Density-matrix bounds for H₂NBO as the orbital space grows

The model geometry is planar C2v, with these bond lengths in Å: B–O 1.21; B–N 1.39; each N–H 1.01. Angles: O–B–N 180°, H1–N–B 122°. H(M) is the Coulomb Hamiltonian of 8 electrons in the 4 highest filled orbitals of restricted Hartree–Fock/cc-pVDZ and the first M − 4 of their MP2 natural virtual orbitals, with 7 inner orbitals (6 a₁, 1 b₂) kept full. This finite model is defined by its integrals in double precision, and its lower bounds say nothing about the continuum.

Orbitals (C2v labels; main atomic weights; outer means beyond the valence shells):
1 (a₁): on O; O 2p 80%, O 2s 12%
2 (b₁): π(B–O, B–N); O 2p 39%, N 2p 33%
3 (b₂): in-plane π(B–O); O 2p 76%, B 2p 20%
4 (b₁): nonbonding π; N 2p 55%, O 2p 43%
5 (b₂): in-plane π*(B–O); B 2p 63%, O 2p 20%, non-valence 15%
6 (b₁): π*(B–O, B–N); B 2p 60%, O 2p 16%, non-valence 17%
7 (a₁): partly outer
8 (b₁): outer N p
9 (b₂), 10 (b₁), 11 (a₁): outer

E(M) is its lowest singlet eigenvalue, in millihartree (mEh) from the Hartree–Fock determinant Φ, at −155.2536 hartree. How tight are the lower bounds at M = 5, 6, 7, 8 and 11, and does a bound for one space hold in the next?

Energy bounds are rounded outwards (lower ones down, upper ones up), and the tabulated MP2, CCSD and CCSD(T) energies towards E. The gaps and percentages that follow come from the printed numbers, and are rounded up where marked ≤.

⟨H⟩ is linear in the one- and two-electron density matrices (the moments), so its minimum under conditions that every state obeys is a lower bound, here certified in interval arithmetic. The minimizing moments are called the optimum. With annihilators a, occupations n = a†a and their total N, ⟨B†B⟩ ≥ 0 for any linear combination B of monomials aa (D), a†a† (Q) or a†a (G). For aaa (T1) or a†aa (T2), the three-electron terms cancel in ⟨B†B + BB†⟩ ≥ 0. The moments are spin-invariant, and obey the sum rules ⟨X(N − 8)⟩ = ⟨XS_z⟩ = 0 for X = 1 or a†a.

The MP2 occupations of orbitals 5 to 11 are 0.035, 0.034, 0.019, 0.0056, 0.0047, 0.0046, 0.0046. Full CI gives the trial states Ψ, which are numerically exact.
M | determinants | totally symmetric singlet functions | distinct moments | E ≤
5 | C(5,4)² = 25 | 7 | 70 | −20.8840
6 | C(6,4)² = 225 | 37 | 135 | −61.641
7 | C(7,4)² = 1,225 | 142 | 209 | −99.396
8 | C(8,4)² = 4,900 | 492 | 352 | −108.260
11 | C(11,4)² = 108,900 | 8,412 | 1,111 | −138.581

Lower bounds, each with its gap over the correlation energy −E(M) and its seconds:
M | DQ | DQG | DQG+T1 | DQG+T1+T2
5 | −20.8841 (≤ 0.00048%, 0.02) | −20.8841 (≤ 0.00048%, 0.04) | −20.8841 (≤ 0.00048%, 0.05) | −20.8841 (≤ 0.00048%, 0.1)
6 | −213.5 (246%, 0.03) | −63.010 (2.2%, 0.06) | −62.770 (1.8%, 0.1) | −61.917 (0.45%, 0.4)
7 | −593 (497%, 0.04) | −102.18 (2.8%, 0.09) | −101.41 (2.0%, 0.2) | −99.727 (0.33%, 0.8)
8 | −629 (481%, 0.07) | −112.61 (4.0%, 0.1) | −110.68 (2.2%, 0.3) | −108.591 (0.31%, 2.1)
11 | −818 (490%, 0.8) | −148.91 (7.5%, 1.2) | −145.60 (5.1%, 3.0) | −138.965 (0.28%, 28)
At M = 5 there are only two holes, for which Q is exact.

At M = 6 (moments are uncertified), the DQG optimum violates T1, for example on orbitals 3 [in-plane π(B–O)], 5 [in-plane π*(B–O)] and 6 [π*(B–O, B–N)]. Take B₁ = a₆↑a₅↑a₃↓ and B₂ = a₆↓a₅↑a₃↑ (braces are anticommutators).
rounded mean of | Ψ | DQG
{B₁†, B₁} = n₃↓n₅↑n₆↑ + (1−n₃↓)(1−n₅↑)(1−n₆↑) = 1 − n₃↓ − n₅↑ − n₆↑ + n₃↓n₅↑ + n₃↓n₆↑ + n₅↑n₆↑ | 0.00534 | 0.00501
{B₂†, B₂} = n₃↑n₅↑n₆↓ + (1−n₃↑)(1−n₅↑)(1−n₆↓) | 0.00049 | 0.00073
{B₁†, B₂} = [n₅↑ + (1−n₅↑)]a†₃↓a†₆↑a₆↓a₃↑ = a†₃↓a†₆↑a₆↓a₃↑ | 0.00158 | 0.00225
In the last column the cross term's size exceeds the Cauchy–Schwarz limit √(0.00501×0.00073) = 0.00191. For B = B₁ − 2B₂, ⟨B†B + BB†⟩ = 0.00501 + 4×0.00073 − 4×0.00225 = −0.00107, against 0.00098 in Ψ. Alone, this 2×2 block gives E ≥ −63.003, closing 0.5% of the gap.

At M = 6, the DQG optimum violates T2, for example on orbitals 2 [π(B–O, B–N)], 3 [in-plane π(B–O)], 4 [nonbonding π] and 5 [in-plane π*(B–O)]. Take B₁ = a†₄↓a₅↑a₃↑ and B₂ = a†₂↓a₅↑a₃↑.
rounded mean of | Ψ | DQG
{B₁†, B₁} = n₃↑(1−n₄↓)n₅↑ + (1−n₃↑)n₄↓(1−n₅↑) = n₄↓ − n₃↑n₄↓ + n₃↑n₅↑ − n₄↓n₅↑ | 0.00030 | 0.00007
{B₂†, B₂} = (1−n₂↓)n₃↑n₅↑ + n₂↓(1−n₃↑)(1−n₅↑) | 0.00029 | 0.00001
{B₁†, B₂} = −[n₃↑n₅↑ − (1−n₃↑)(1−n₅↑)]a†₂↓a₄↓ = (1 − n₃↑ − n₅↑)a†₂↓a₄↓ | −0.00005 | −0.00029
In the last column the cross term's size exceeds the Cauchy–Schwarz limit √(0.00007×0.00001) = 0.00003. For B = B₁ + B₂, ⟨B†B + BB†⟩ = 0.00007 + 0.00001 − 2×0.00029 = −0.00050, against 0.00049 in Ψ. Alone, this 2×2 block gives E ≥ −62.998, closing 0.9% of the gap.

At M = 7, the DQG optimum violates T1, for example on orbitals 1 [on O], 3 [in-plane π(B–O)] and 5 [in-plane π*(B–O)]. Take B₁ = a₃↑a₁↓a₁↑ and B₂ = a₅↓a₅↑a₃↑.
rounded mean of | Ψ | DQG
{B₁†, B₁} = n₁↑n₁↓n₃↑ + (1−n₁↑)(1−n₁↓)(1−n₃↑) = 1 − n₁↑ − n₁↓ − n₃↑ + n₁↑n₁↓ + n₁↑n₃↑ + n₁↓n₃↑ | 0.9701 | 0.9706
{B₂†, B₂} = n₃↑n₅↑n₅↓ + (1−n₃↑)(1−n₅↑)(1−n₅↓) | 0.0008 | 0.0002
{B₁†, B₂} = [n₃↑ + (1−n₃↑)]a†₁↑a†₁↓a₅↓a₅↑ = a†₁↑a†₁↓a₅↓a₅↑ | −0.0213 | −0.0314
In the last column the cross term's size exceeds the Cauchy–Schwarz limit √(0.9706×0.0002) = 0.0139. For B = B₁ + 20B₂, ⟨B†B + BB†⟩ = 0.9706 + 400×0.0002 − 40×0.0314 = −0.2054, against 0.4381 in Ψ. Alone, this 2×2 block gives E ≥ −102.14, closing 1.4% of the gap.

At M = 7, the DQG optimum violates T2, for example on orbitals 1 [on O], 3 [in-plane π(B–O)], 5 [in-plane π*(B–O)] and 7 [partly outer]. Take B₁ = a†₇↓a₇↑a₃↑ and B₂ = a†₅↓a₇↑a₁↑.
rounded mean of | Ψ | DQG
{B₁†, B₁} = n₃↑n₇↑(1−n₇↓) + (1−n₃↑)(1−n₇↑)n₇↓ = n₇↓ + n₃↑n₇↑ − n₃↑n₇↓ − n₇↑n₇↓ | 0.0068 | 0.0068
{B₂†, B₂} = n₁↑(1−n₅↓)n₇↑ + (1−n₁↑)n₅↓(1−n₇↑) | 0.0007 | 0.0003
{B₁†, B₂} = −[n₇↑ + (1−n₇↑)]a†₃↑a†₅↓a₇↓a₁↑ = −a†₃↑a†₅↓a₇↓a₁↑ | −0.0013 | −0.0028
In the last column the cross term's size exceeds the Cauchy–Schwarz limit √(0.0068×0.0003) = 0.0014. For B = B₁ + 2B₂, ⟨B†B + BB†⟩ = 0.0068 + 4×0.0003 − 4×0.0028 = −0.0032, against 0.0044 in Ψ. Alone, this 2×2 block gives E ≥ −102.15, closing 1.1% of the gap.

The best bounds enclose the fall in E at each step. The last two columns name the first trial state that lies below the smaller space's lower bound.
step | at least | at most | undercuts DQG | undercuts DQ
5 → 6 | −20.8841 − (−61.641) = 40.7569 | −20.8840 − (−61.917) = 41.033 | M = 6 | M = 6
6 → 7 | −61.917 − (−99.396) = 37.479 | −61.641 − (−99.727) = 38.086 | M = 7 | none here
7 → 8 | −99.727 − (−108.260) = 8.533 | −99.396 − (−108.591) = 9.195 | M = 8 | none here
8 → 11 | −108.591 − (−138.581) = 29.99 | −108.260 − (−138.965) = 30.705 | M = 11 | none here
So a bound does not carry over: the best one for M = 5, 6, 7 or 8 is provably false in the next space.

Floating-point approximations, and the side of E(M) on which the bounds put them:
M | MP2 | CCSD | CCSD(T)
5 | −13.6 above | −20.8840 undecided | −20.8840 undecided
6 | −53.2 above | −61.01 above | −61.39 above
7 | −99.71 undecided | −98.23 above | −98.77 above
8 | −106.38 above | −106.96 above | −107.61 above
11 | −133.5 above | −136.99 above | −137.88 above
With all 41 virtual orbitals, MP2 gives −188.2.